Ranking 5 shapes of H₅⁴⁺

Shape I: Sites 1–5 are fixed at (0,1,0), (1,0,1), (2,1,0), (2,1,2) and (3,2,1), in units of 3.5/√3.
Shape II: Sites 1–5 are fixed in the xy plane at (0,0), (1,0), (1,1), (2,1) and (3,1), in units of 3.5.
Shape III: Sites 1–5 are fixed at (0,0,2), (0,2,0), (1,1,1), (2,2,2) and (3,3,1), in units of 3.5/√3.
Shape IV: Sites 1–5 are fixed at (0,1,0), (1,0,1), (2,1,0), (2,3,0) and (3,2,1), in units of 3.5/√3.
Shape V: Sites 1–5 are fixed at (0,0,1), (1,1,0), (2,2,1), (3,3,2) and (4,2,1), in units of 3.5/√3.
Each site holds a proton. An electron in ℝ³ has H = −½Δ − Σ Zᵢ/rᵢ in atomic units, Zᵢ being the 5 charges and rᵢ its distances to them. How do I, II, III, IV and V rank by the ground energy E, and by E + U with the nuclear repulsion U?

Bounds are rounded outwards (lower ones down, upper ones up). Differences and the percentage come from the printed bounds.

First, each one's point group, its repulsion, and the upper bound from an atomic orbital exp(−Zᵢrᵢ) on the best site:
I (C₁): U = 5/3.5 + 2/√(49/3) + 2/√(98/3) + 1/√(134.75/3) is in [2.42257, 2.42258]. Site 3 feels the potential 2/3.5 + 2/4.04 ≈ 1.07, and gives E ≤ −1.56.
II (Cs): U = 4/3.5 + 2/√24.5 + 1/7 + 2/√61.25 + 1/√122.5 is in [2.03567, 2.03568]. Site 3 feels the potential 2/3.5 + 1/4.95 + 1/7 ≈ 0.916, and gives E ≤ −1.41.
III (C₁): U = 4/3.5 + 4/√(98/3) + 1/√(134.75/3) + 1/√(232.75/3) is in [2.10545, 2.10546]. Site 3 feels the potential 3/3.5 + 1/5.72 ≈ 1.03, and gives E ≤ −1.52.
IV (Cs): U = 4/3.5 + 2/√(49/3) + 2/√(98/3) + 2/√(134.75/3) is in [2.28607, 2.28608]. Site 3 is as in I.
V (C₁): U = 4/3.5 + 1/√(49/3) + 1/√(98/3) + 1/√(134.75/3) + 1/7 + 1/√(232.75/3) + 1/√(245/3) is in [2.08151, 2.08152]. Site 3 feels the potential 2/3.5 + 1/4.04 + 1/5.72 ≈ 0.994, and gives E ≤ −1.49.

By Lieb's monotonicity theorem, E can't fall if none of the 10 distances shrinks.
E(I) ≤ E(III): sending I's sites 1–5 to III's 1, 3, 2, 4, 5 stretches R₁₃ from 4.04 to 5.72, R₁₅ from 6.70 to 8.81, R₃₄ from 4.04 to 5.72 and R₃₅ from 3.5 to 6.70.
E(I) ≤ E(IV): going from one to the other stretches R₂₄ from 3.5 to 6.70.
E(IV) ≤ E(V): sending IV's sites 1–5 to V's 1, 2, 3, 5, 4 stretches R₁₃ from 4.04 to 5.72, R₁₄ from 5.72 to 9.04, R₁₅ from 6.70 to 8.81 and R₂₅ from 5.72 to 7.

Write E = −k²/2. Relative to −½Δ + k²/2, each k/rᵢ has the eigenvalue 1/n on the nth shell of Sturmians (hydrogen orbitals with exponent k) about its site. Raising these to 1/(N+1) past shell N can only strengthen the attraction, and dropping them only weaken it, so finite matrices enclose E (Birman–Schwinger). The table has these enclosures, and how many of the 10 pairs they order.
N | I | II | III | IV | V | by E | by E+U | time
2 | [−2.74, −0.95] | [−2.73, −0.84] | [−2.74, −0.85] | [−2.74, −0.90] | [−2.74, −0.85] | 0 | 0 | 60 ms
4 | [−1.81, −1.47] | [−1.74, −1.21] | [−1.76, −1.28] | [−1.78, −1.37] | [−1.75, −1.23] | 0 | 0 | 0.1 s
6 | [−1.712, −1.642] | [−1.57, −1.38] | [−1.62, −1.49] | [−1.654, −1.575] | [−1.59, −1.43] | 4 | 4 | 0.3 s
9 | [−1.691, −1.670] | [−1.522, −1.479] | [−1.578, −1.547] | [−1.630, −1.606] | [−1.542, −1.506] | 9 | 7 | 3.8 s

N = 9 leaves open II/V in E, and II/III, II/V, III/V in E + U. The ground state is invariant under its point group, and the same shells give a floor ρ under the second invariant level. So an invariant Gaussian trial function with variance σ² has Temple's E ≥ ⟨H⟩ − σ²/(ρ − ⟨H⟩).
II: 410 functions (7.9 s) give E ≤ ⟨H⟩ ≤ −1.505366 and σ² ≤ 2.80×10⁻⁵; with ρ = −1.42, E(II) ≥ −1.505366 − 2.80×10⁻⁵/0.085366 ≥ −1.50570.
III: 565 functions (8.7 s) give E ≤ ⟨H⟩ ≤ −1.566219 and σ² ≤ 2.05×10⁻⁵; with ρ = −1.43, E(III) ≥ −1.566219 − 2.05×10⁻⁵/0.136219 ≥ −1.56637.
V: 565 functions (8.7 s) give E ≤ ⟨H⟩ ≤ −1.528134 and σ² ≤ 2.54×10⁻⁵; with ρ = −1.42, E(V) ≥ −1.528134 − 2.54×10⁻⁵/0.108134 ≥ −1.52837.

With the best bounds above, the differences in E are IV − I in [0.040, 0.085], III − IV in [0.039, 0.064], V − III in [0.03784, 0.03824] and II − V in [0.02243, 0.02301]. So I < IV < III < V < II. The widest enclosure is 15% of the least difference between I and II, 0.1643. The differences in E + U are III − II in [0.00876, 0.00928], V − III in [0.01389, 0.01431], IV − V in [0.102, 0.127] and I − IV in [0.051, 0.097]. So II < III < V < IV < I. III beats V although its nuclei repel more.